Freezing one spin at a time: a lower bound for a 16-site piece of the square lattice in the Hubbard model

The sites, with one orbital each, lie on a square grid:

 1   2               3
 4   5   6   7   8   9
    10  11  12  13  14
        15  16

The 21 nearest-neighbour bonds are 1–2, 4–5–6–7–8–9, 10–11–12–13–14, 15–16, 1–4, 2–5, 3–9, 5–10, 6–11, 7–12, 8–13, 9–14, 11–15 and 12–16. The Hamiltonian is H = −t Σ hᵢⱼ + U Σ nᵢ↑nᵢ↓, where hᵢⱼ = Σσ (c†ᵢσ cⱼσ + h.c.) hops along a bond. Here t = 1 and U = 6, so energies are in units of t.

We bound E₀, the lowest energy of this finite lattice model with 14 electrons, from below using only 16×16 matrices.

Bounds are rounded outwards (lower ones down, upper ones up), unless marked “about”. Gaps and percentages come from the printed numbers.

The one-electron levels are ±2.967, ±2.339, ±1.940, ±1.169, ±1.091, ±0.638 and 0 (four times), so 14 free electrons leave an open shell, with two in the four orbitals at 0. Minimizing the one-body part and the interaction separately gives about −20.29. From above, the best determinant found, which breaks spin symmetry with |n↑ − n↓| up to 0.90, gives −8.406 and a matrix-product state of bond dimension 200 gives E₀ ≤ −10.523, a correlation energy of 2.117.

Every multiplet has a state with seven electrons of each spin. Write H = H↑ + H↓, where H↑ has the up spins' one-body terms and half of the interaction. The down electrons don't move in H↑ (a Falicov–Kimball model), so its minimum is found by freezing them on seven sites, raising those by 3, and filling the lowest seven levels. H↓ has the same minimum. There are 11,440 patterns, in 8,437 symmetry classes, and all were bounded in interval arithmetic in 0.6 s. These are the lowest eight and the highest two. A bond is cut if just one of its ends holds a frozen electron.

frozen on | equivalent patterns | bonds cut | moving electrons there | energy ≥
{2, 3, 4, 8, 10, 14, 15} | 1 | 14 | 0.61 | −6.4850
{2, 3, 4, 6, 10, 14, 15} | 1 | 14 | 0.60 | −6.4387
{2, 3, 4, 6, 8, 10, 15} | 1 | 15 | 0.63 | −6.4011
{2, 3, 4, 6, 8, 10, 14} | 1 | 15 | 0.65 | −6.3969
{2, 3, 4, 6, 8, 14, 15} | 1 | 15 | 0.64 | −6.3858
{2, 3, 4, 10, 12, 14, 15} | 1 | 15 | 0.63 | −6.3719
{2, 3, 4, 8, 10, 12, 14} | 1 | 16 | 0.66 | −6.3680
{2, 3, 6, 8, 10, 14, 15} | 2 | 15 | 0.62 | −6.3595
{2, 5, 6, 7, 8, 12, 13} | 2 | 8 | 0.93 | −4.8113
{5, 6, 7, 8, 10, 11, 12} | 1 | 7 | 0.93 | −4.7665

With {2, 3, 4, 8, 10, 14, 15} frozen, the filled levels are −2.636, −1.580, −1.036, −0.698, −0.398, −0.137 and 0, and the next is 0.933. Before rounding, the filled levels add up to the table's first energy, so E₀ ≥ 2×(−6.4850) = −12.9700. That closes 75% of the distance from −20.29 to the upper bound and leaves 116% of the correlation energy.

Nothing yet makes the frozen and the moving electrons share one density, as the two spins do at Sᶻ = 0 in any multiplet. Adding Σ wᵢ(nᵢ↑ − nᵢ↓) to H↑ and subtracting it from H↓ leaves H unchanged, and keeps the halves mirror images. A moving electron now pays wᵢ and a frozen one −wᵢ. The table gives mean densities per spin and site for the pattern above, each rounded on its own, and tuned values of w, with w₁ = 0.

equivalent sites | frozen | moving | trial state | w
1 | 0 | 0.87 | 0.49 | 0
2, 4 | 1 | 0.09 | 0.49 | −0.04
3 | 1 | 0.06 | 0.46 | −0.08
5 | 0 | 0.76 | 0.45 | 0.1
6 | 0 | 0.45 | 0.39 | 0.03
7 | 0 | 0.72 | 0.40 | 0.06
8 | 1 | 0.11 | 0.39 | 0.01
9 | 0 | 0.83 | 0.44 | 0.09
10 | 1 | 0.08 | 0.44 | −0.03
11 | 0 | 0.78 | 0.42 | 0.08
12 | 0 | 0.45 | 0.37 | 0.08
13 | 0 | 0.76 | 0.42 | 0.03
14 | 1 | 0.09 | 0.44 | −0.02
15 | 1 | 0.09 | 0.45 | −0.02
16 | 0 | 0.77 | 0.46 | −0.02

lowest patterns now | bonds cut | filled levels' sum ≥ | Σw over the pattern | energy ≥
{1, 5, 8, 9, 10, 12, 14} | 14 | −5.7908 | 0.23 | −6.0208
{1, 3, 5, 8, 10, 12, 14} | 16 | −5.9583 | 0.06 | −6.0183
{1, 5, 6, 8, 12, 14, 16} | 16 | −5.8370 | 0.18 | −6.0170
{1, 2, 3, 9, 11, 13, 16} | 13 | −5.9562 | 0.06 | −6.0162
{2, 4, 6, 7, 10, 13, 14} | 13 | −6.0257 | −0.01 | −6.0157
{2, 4, 6, 10, 11, 14, 16} | 13 | −6.0547 | −0.04 | −6.0147

So E₀ ≥ 2×(−6.0208) = −12.0416, and the gap shrinks by 38%, to 72% of the correlation energy. For other U and electron numbers N the same steps give:

U | N | a lowest pattern at w = 0 | bonds cut | E₀ ≥ | with tuned w | E₀ ≤ (determinant)
−4 | 14 | {1, 5, 7, 9, 11, 13, 16} | 21 | −40.124 | −39.512 | −36.939
0.5 | 14 | {2, 3, 4, 8, 10, 14, 15} | 14 | −19.222 | −19.057 | −18.831
2 | 14 | {2, 3, 4, 8, 10, 14, 15} | 14 | −16.708 | −16.151 | −14.617
4 | 14 | {2, 3, 4, 8, 10, 14, 15} | 14 | −14.462 | −13.631 | −10.642
8 | 14 | {2, 3, 4, 8, 10, 14, 15} | 14 | −11.932 | −11.019 | −7.202
16 | 14 | {1, 2, 3, 4, 6, 10, 14} | 10 | −10.176 | −9.382 | −5.673
6 | 8 | {3, 9, 10, 14} | 4 | −15.306 | −14.540 | −11.793
6 | 10 | {2, 3, 10, 15, 16} | 7 | −15.688 | −14.891 | −11.492
6 | 12 | {2, 3, 10, 14, 15, 16} | 9 | −14.779 | −13.877 | −10.096
6 | 16 | {2, 4, 6, 8, 10, 12, 14, 15} | 20 | −9.445 | −9.445 | −6.471
6 | 18 | {1, 5, 6, 7, 9, 11, 12, 13, 16} | 14 | −0.970 | −0.042 | 3.594
6 | 20 | {1, 2, 5, 6, 7, 8, 9, 11, 12, 13} | 9 | 9.221 | 10.123 | 13.904